Inner projections for two electrons on a 4-sphere

Two electrons on the surface of a 4-sphere in ℝ⁵ have H = −½(∇₁² + ∇₂²) + V, with V = 5/r along the chord r, for unit radius. For a radius of 5 bohr the energy is E/25 hartree. E is the second level of symmetry ¹D°, whose states are functions of r times (x₁y₂ − x₂y₁)(z₁ − z₂) + (x₁z₂ − x₂z₁)(y₁ − y₂).

Bounds are rounded outwards (lower ones down, upper ones up). Gaps come from the printed numbers.

Write the state as f(r) times the free state with orbital momenta 1 and 2. On f, H = 7 + K + V, and means ⟨…⟩ have the weight r⁷(4 − r²)² on [0, 2]. Here Krᵏ = ¼k(k + 12) rᵏ − k(k + 6) rᵏ⁻², so Kr = −7/r + (13/4)r and Kr² = −16 + 7r². Its levels are 0, 7, 16, 27, … ⟨Krᵏ⟩ = 0 and ⟨r⟩ = 640/429 give ⟨r⁻¹⟩ = 160/231, ⟨r²⟩ = 16/7, ⟨r³⟩ = 512/143, ⟨r⁴⟩ = 40/7 and ⟨r⁵⟩ = 2048/221.

Schwarz's inequality gives V ≥ |g⟩⟨g|/⟨g²/V⟩ for any g. Choosing g = (K − ε)f makes this weaker repulsion solvable: it lifts as many of K's levels above ε as the quadratic form G = ⟨fg⟩ + ⟨g²/V⟩ has negative directions. Try f = 1 − (7/16)r², with Kf = 7 − (49/16)r² and 1/V = r/5:
⟨f²⟩ = ⟨1 − (7/8)r² + (49/256)r⁴⟩ = 1 − 2 + 35/32 = 3/32
⟨rf²⟩ = ⟨r − (7/8)r³ + (49/256)r⁵⟩ = 640/429 − 448/143 + 392/221 = 88/663.
So G = (88/3315)(ε − 7)² − (3/32)(ε − 7), negative from 7.000 to 10.532. Hence E − 7 ≥ 10.531.

At ε = 10.802, one of two levels must be lifted:
f = 1 + 3.26r − 2.53r²
g = −22.82/r + 29.678 − 24.61952r + 9.61906r²
⟨fg⟩ ≈ −3.64440
⟨g²/V⟩ ≈ 3.64388.
G ≈ −0.00052 < 0, so E − 7 ≥ 10.802. Bazley's projection on 2, 3, 4, 8 and 16 of K's eigenfunctions gives 10.682, 10.797, 10.8110, 10.81527 and 10.8153861.

Building f from the first n of 1, r, r², …, with Rayleigh–Ritz in the same, encloses E − 7. Gaps are relative to V's shift of this level, about 3.82.
n | lower | upper | gap | time
3 | 10.802 | 10.820 | 0.47% | 10 ms
4 | 10.8153872 | 10.8153884 | 3.1×10⁻⁵% | 10 ms
6 | 10.81538821124 | 10.81538821129 | 1.3×10⁻⁹% | 20 ms
So 17.81538821124 ≤ E ≤ 17.81538821129.